Sums of squares for the gap of a qutrit chain with a matrix-product ground state

On an infinite chain with the states |0⟩, |1⟩, |2⟩, Ω has amplitudes ⋯A(s₁)A(s₂)⋯, where
A(0) = [[2,−2], [−2,2]]
A(1) = [[1,−1], [2,−2]]
A(2) = [[1,−2], [2,−1]]
In H = Σhᵢ, each h projects 2 adjacent sites on the kernel of their density matrix in Ω. Bound the bulk gap Δ.

All bounds are rounded outwards (lower ones down, upper ones up). The percentage width comes from the printed bounds, as does the percentage after “at least”, which is rounded down.

The entries of A(s₁)A(s₂) give the 2-site states that occur in Ω:
(1,1): 8|00⟩ − 2|01⟩ − 2|02⟩ + 4|10⟩ − |11⟩ − |12⟩ + 6|20⟩ − 3|21⟩ − 3|22⟩
(1,2): −8|00⟩ + 2|01⟩ − 2|02⟩ − 4|10⟩ + |11⟩ − |12⟩ − 6|20⟩ + 3|21⟩
(2,1): −8|00⟩ + 2|01⟩ + 2|02⟩ + 8|10⟩ − 2|11⟩ − 2|12⟩ + 6|20⟩
(2,2): 8|00⟩ − 2|01⟩ + 2|02⟩ − 8|10⟩ + 2|11⟩ − 2|12⟩ − 6|20⟩ − 3|22⟩
They span 4 of 9 dimensions. Products of length 2 span all 2×2 matrices and 3 sites have exactly 4 zero-energy states. So on any longer stretch those differ only by their end indices, and Ω is the infinite chain's only one. The range of h is the orthogonal complement, spanned by these vectors:
|01⟩ − |10⟩ + |20⟩
|01⟩ + |11⟩ − |21⟩
|00⟩ + 2|01⟩ + |10⟩ − |11⟩ − |20⟩ + |21⟩
|01⟩ − 2|11⟩ − |20⟩ − 2|21⟩
|00⟩ + |01⟩ − |02⟩ − 4|12⟩ + 4|22⟩

The transfer map E(X) = ΣA(s)XA(s)ᵀ is [[6,−7,−7,9], [0,1,−2,0], [0,−2,1,0], [12,−10,−10,9]] on X₁₁,X₁₂,X₂₁,X₂₂. From (x + 3)(x + 1)(x − 3)(x − 18) = 0 its top eigenvalue is λ = 18, with left eigenvector L = [[19,−17], [−17,19]] and right R = diag(3, 4). The next in modulus is 3, so the correlation length is 0.558.

One site has density matrix [[224,−56,8], [−56,21,5], [8,5,21]]/266. A single mode Σₓe^(ikx)(Oₓ − ⟨O⟩)Ω is orthogonal to Ω, so Δ is at most its energy f/S, where f and S are the Fourier sums over all x of ⟨O₀†HOₓ⟩ and of the connected Cₓ = ⟨O₀†Oₓ⟩. Cₓ and S come from unrounded values:
O | ⟨O⟩ | C₀, C₁, C₂ | f | k | S | Δ ≤
|0⟩⟨0| | 16/19 | 48/361, 128/3249, −64/29241 | 0.148 + 0.0726 cos k | π/3 | 0.174 | 1.06
|0⟩⟨1| | −4/19 | 25/722, 8/3249, −4/29241 | 0.0268 − 0.00257 cos k | 0 | 0.0393 | 0.617
|0⟩⟨2| | 4/133 | 0.0780, −16/17689, 0.0236 | 0.04654 − 0.0009059 cos k | 0 | 0.1247 | 0.366
|1⟩⟨0| | −4/19 | 288/361, 8/3249, −4/29241 | 1.199 − 0.004459 cos k | 0 | 0.8024 | 1.49
|1⟩⟨1| | 3/38 | 105/1444, −2/1083, 1/9747 | 0.109 + 0.00679 cos k | π | 99/1292 | 1.34
|1⟩⟨2| | 5/266 | 0.0786, 0.000691, 0.00171 | 0.1251 + 0.001836 cos k | 0 | 0.08347 | 1.53
|2⟩⟨0| | 4/133 | 0.841, −16/17689, 0.0236 | 0.405 | π | 288/323 | 0.455
|2⟩⟨1| | 5/266 | 0.0786, 0.000691, 0.00171 | 0.05053 + 0.002058 cos k | π | 0.08077 | 0.601
|2⟩⟨2| | 3/38 | 105/1444, 70/3249, −35/29241 | 0.06142 + 0.02426 cos k | 0 | 0.1135 | 0.755
Optimizing a plane wave of one tensor B that replaces the A's on 1, 2, 3, 4, 5 sites (8, 24, 72, 216, 648 parameters, 2 s) gives Δ ≤ 0.25989, 0.259795, 0.259791, 0.259791, 0.259791 at k = π.

Lower bounds. Let εₘ be the least nonzero level of m consecutive terms with open ends. Terms more than 1 apart commute, so their products are ≥ 0, and ‖h‖ ≤ 1. Squaring the block and adding its translates, as Knabe did, then gives Δ ≥ (mεₘ − 1)/(m − 1). Gosset and Mozgunov's weights j(m + 1 − j) on the terms give (25/21)(ε₄ − 1/5) at m = 4. More flexibly, a semidefinite program makes Σᵢⱼhᵢhⱼ/(m − |i − j|) − γΣhᵢ/m + Y⊗1 − 1⊗Y ≥ 0 on the block, where Y acts on the excited states of m − 1 terms, within each class of strings that they connect. Over all translates Y cancels and only distant products are missing, so H² ≥ γH and Δ ≥ γ.
m | largest matrix | εₘ ≥ | Knabe | Gosset–Mozgunov | unknowns in Y | γ | seconds
2 | 27 | 0.2721 | none | none | 15 | 0.2569 | 0.02
3 | 81 | 0.2743 | none | none | 276 | 0.25950 | 0.1
4 | 243 | 0.2673 | 0.0230 | 0.0801 | 3003 | 0.259775 | 9.7

What mattered at m = 3. Each version of that inequality is limited by a worst block state (uncertified), whose products at distance 0, 1, … add up to about the best γ, in units of its energy. With Y = 0 it has 5, 50, 45% of its energy on successive terms, whereas Y forces equal shares.
version | products by distance | γ
Y = 0 | 1.000, −1.089, 0.0001 | none
no products beyond distance 1 | 1.000, −0.742 | 0.2582
full | 1.000, −0.741, 0.0003 | 0.25950

So 0.259775 ≤ Δ ≤ 0.259791, a width of 0.0062% of the upper bound. The level ε₄ exceeds Δ by at least 2.8%. A ring of 9 sites has gap 0.262 (uncertified), but these bounds are for the infinite chain.